Temple and Schur bounds for Ni₃Fe as a centred triangle

Site 1 is Fe³⁺ (s = 5/2); sites 2, 3, 4 are Ni²⁺ (s = 1). H = Σ J Sᵢ·Sⱼ over 6 bonds (model values, cm⁻¹):
J = 10 on 1–2, 2–3, 3–4
J = 9 on 1–3, 1–4
J = 8 on 2–4
Bound E(S), the lowest energy of total spin S, and find the ground state's spin.

Bounds are rounded outwards (lower ones down, upper ones up), and the squared elements w and the terms of Schur's sum are rounded up. Errors and differences come from the printed numbers.

With S(…) summing spins, H is H₀ = 10 S₃·S₄ + 9 S₁·S(3,4) + 10 S(1,3,4)·S₂ plus V = −2 S₂·S₄. If S(3,4) and S(1,3,4) have spins a and b, H₀ has Kambe's levels ε = 0.5 a(a+1) − 0.5 b(b+1) + 5 S(S+1) − 69.375. Also −2 S₂·S₄ ≥ −2×1×1 = −2.

By Weyl, a sector's nth level is at least its nth ε − 2; ρ is this bound for n = 2. Its first Kambe state has ⟨H⟩ = η ≥ E, where each bond of V adds J × projection factors × the dot product of the groups it joins. V's squared elements w to other states follow from 6j symbols, and only nonzero ones are listed. Temple gives E ≥ η − Σw/(ρ − η) if η < ρ. The Schur complement gives E ≥ L if L < ρ and Σ w/(ε − 2 − L) ≤ η − L.

S = 1/2, 3 multiplets: (a, b) = (1, 3/2) at ε = −66.5, (2, 3/2) at −64.5, (2, 1/2) at −63.
  η = −66.5 − 2×(−1/5)×(−5/2) = −67.5, and ρ = −66.5.
  To (2, 3/2) at −64.5: w = 2²×7/12 < 2.334
  To (2, 1/2) at −63: w = 2²×1/6 < 0.6667
  Temple: E ≥ −67.5 − 3.0007/1 ≥ −70.501, worse than Weyl's −68.5.
  Schur: L = −68.727 works, as 2.334/2.227 + 0.6667/3.727 ≤ 1.0481 + 0.1789 = 1.227 ≤ 1.227. Weyl's −68.5 is better.

S = 3/2, 6 multiplets: (a, b) = (0, 5/2) at ε = −55, (1, 5/2) at −54, (2, 5/2) at −52, (1, 3/2) at −51.5, …
  η = −55 + 0 = −55, and ρ = −56.
  To (1, 5/2) at −54: w = 2²×14/15 < 3.734
  To (1, 3/2) at −51.5: w = 2²×2/5 = 1.6
  Temple fails, as η ≥ ρ.
  Schur: L = −57.65 works, as 3.734/1.65 + 1.6/4.15 ≤ 2.2631 + 0.3856 = 2.6487 ≤ 2.65. Weyl's −57 is better.

Diagonalization certifies −68.1229 ≤ E(1/2) ≤ −68.1228. Errors from that upper end, relative to η − E ≈ −67.5 + 68.1228 = 0.6228, with Schur and Ritz keeping the lowest Kambe states exactly:
  Weyl: ≥ −68.5 (61%)
  Temple: ≥ −70.501 (382%)
  1 state: ≥ −68.727 (97.0%), ≤ −67.5 (100%)
  2 states: ≥ −68.1300 (1.2%), ≤ −68.094 (4.6%)
Second-order perturbation theory, −67.5 − 2.334/2 − 0.6667/3.5 ≈ −68.857, is too low by 118% of η − E.

For other spins Weyl gives E(5/2) ≥ −34.5 from (1, 7/2), E(7/2) ≥ −2 from (2, 9/2), E(9/2) ≥ 43 from (2, 9/2), and no less for the rest. So S = 1/2 is lowest, by between −57 + 68.1228 = 11.1228 and −55 + 68.1229 = 13.1229 cm⁻¹.